Local energies of the spin-3/2 Ising comb with a field along x and a field along z

Each cell n ∈ ℤ has spins aₙ and bₙ of length 3/2 (ħ = 1), and

H = Σₙ [aᶻₙaᶻₙ₊₁ + 0.75 aᶻₙbᶻₙ − 1.5 (aˣₙ + bˣₙ + aᶻₙ + bᶻₙ)].

Bound the ground-state energy per cell, e, by Barta's inequality with Jastrow functions.

Bounds are rounded outwards (lower ones down, upper ones and ⟨H⟩ up). Gaps come from the printed bounds.

No off-diagonal element in the z basis is positive. The ground state is then nonnegative, so for any ψ > 0, e is an average of the local energy Hψ/ψ per cell over configurations, and at least its minimum. For spins of length s and z component m, put ψ = φ Π √binomial(2s, s + m). A step from m to m ± 1 then contributes s ∓ m in place of a square root. A pattern lists the sites in the order a₁, b₁, a₂, … and repeats. Single and double arrows are m = ±½ and ±3/2.

For φ = 1 the local energy is −5.0625 on ⇑⇑, −4.6875 on ⇑↑, −4.3125 on ⇑↓, −3.9375 on ⇑⇓, −6.6875 on ↑⇑, −6.3125 on ↓⇑ and −9 on ⇑⇑⇓⇑, and a search of all patterns finds nothing lower than −9.

For φ = Πₙ u^(bᶻₙ) v^((aᶻₙ)²) w^((bᶻₙ)²), lowering aᶻₙ multiplies φ by v^(−2aᶻₙ + 1); lowering bᶻₙ, by u⁻¹ w^(−2bᶻₙ + 1) (with the values before the move).

pattern | local energy | at u = 3/2, v = 3/2, w = 5/4
⇑⇑ | −0.5625 − 2.25(u⁻¹w⁻² + v⁻²) | −2.5225
⇑↑ | −0.1875 − 1.5u⁻¹ − 2.25v⁻² − 0.75uw² | −3.9453
⇑↓ | 0.1875 − 0.75u⁻¹w² − 2.25v⁻² − 1.5u | −3.8438
⇑⇓ | 0.5625 − 2.25(v⁻² + uw⁻²) | −2.5975
↑↑ | −2.5625 − 1.5u⁻¹ − 0.75(v² + uw²) | −7.0078
⇑↑⇓⇑ | −4.3125 − 1.125u⁻¹w⁻² − 0.75u⁻¹ − 2.25v⁻² − 0.375uw² | −7.17141
⇑↓⇓⇑ | −4.125 − 1.125u⁻¹w⁻² − 0.375u⁻¹w² − 2.25v⁻² − 0.75u | −7.1206
↑↑↓⇑ | −3.4375 − 1.125u⁻¹w⁻² − 0.75(u⁻¹ + v²) − 0.375uw² | −6.9839

Each piece of the local energy depends on at most three consecutive spins, so a configuration is a path through overlapping words, and the lowest is a cycle. The table shows a few, including the lowest from a search of them all, the pattern ⇑↑⇓⇑, so e ≥ −7.1715.

A matrix-product state of bond dimension 16 gives e ≤ −6.221. Each row below optimizes one factor for every product of z components of its type. Distances count places in the order above. The factors printed above were simplified, so a row of the same type can do better. A gap is the distance to −6.221 as a fraction of |e| ≈ 6.221.

products | factors | e ≥ | gap | some lowest patterns | ⟨H⟩ in ψ | time
one site, degree ≤ 2 | 4 | −7.069 | 14% | ⇑↑⇓⇑, ⇑↓⇓⇑, ↑↑↓⇑ | −4.759 | 0.02 s
pairs, distance ≤ 1 | 6 | −6.658 | 7.0% | ⇑⇑⇓⇑, ⇑⇑⇓↑, ⇑↑⇓⇑ | −5.101 | 0.04 s
pairs, distance ≤ 2 | 8 | −6.397 | 2.8% | ⇑↑⇓⇑, ⇑↓↓⇑, ⇑⇑⇓⇑⇑↓↓⇑ | −5.967 | 0.1 s
pairs, distance ≤ 3 | 10 | −6.378 | 2.5% | ⇑⇑⇓⇑, ⇑↑↓⇑, ⇑↑⇓⇑ | not computed | 0.8 s
degree ≤ 4, distance ≤ 1 | 18 | −6.624 | 6.5% | ⇑⇑⇓⇑, ⇑⇑⇓↑, ⇑⇑⇓↓ | −5.151 | 0.8 s

So local energies and that state give −6.378 ≤ e ≤ −6.221. The lower bound comes from the optimized factors of the row “pairs, distance ≤ 3”, by a separate certificate that is not printed. For comparison, locally translation-invariant density matrices on three spins give e ≥ −6.258 (0.06 s), a gap of 0.037, which is 4.2 times narrower than the 0.157 of local energies. Altogether, with those density matrices, −6.258 ≤ e ≤ −6.221.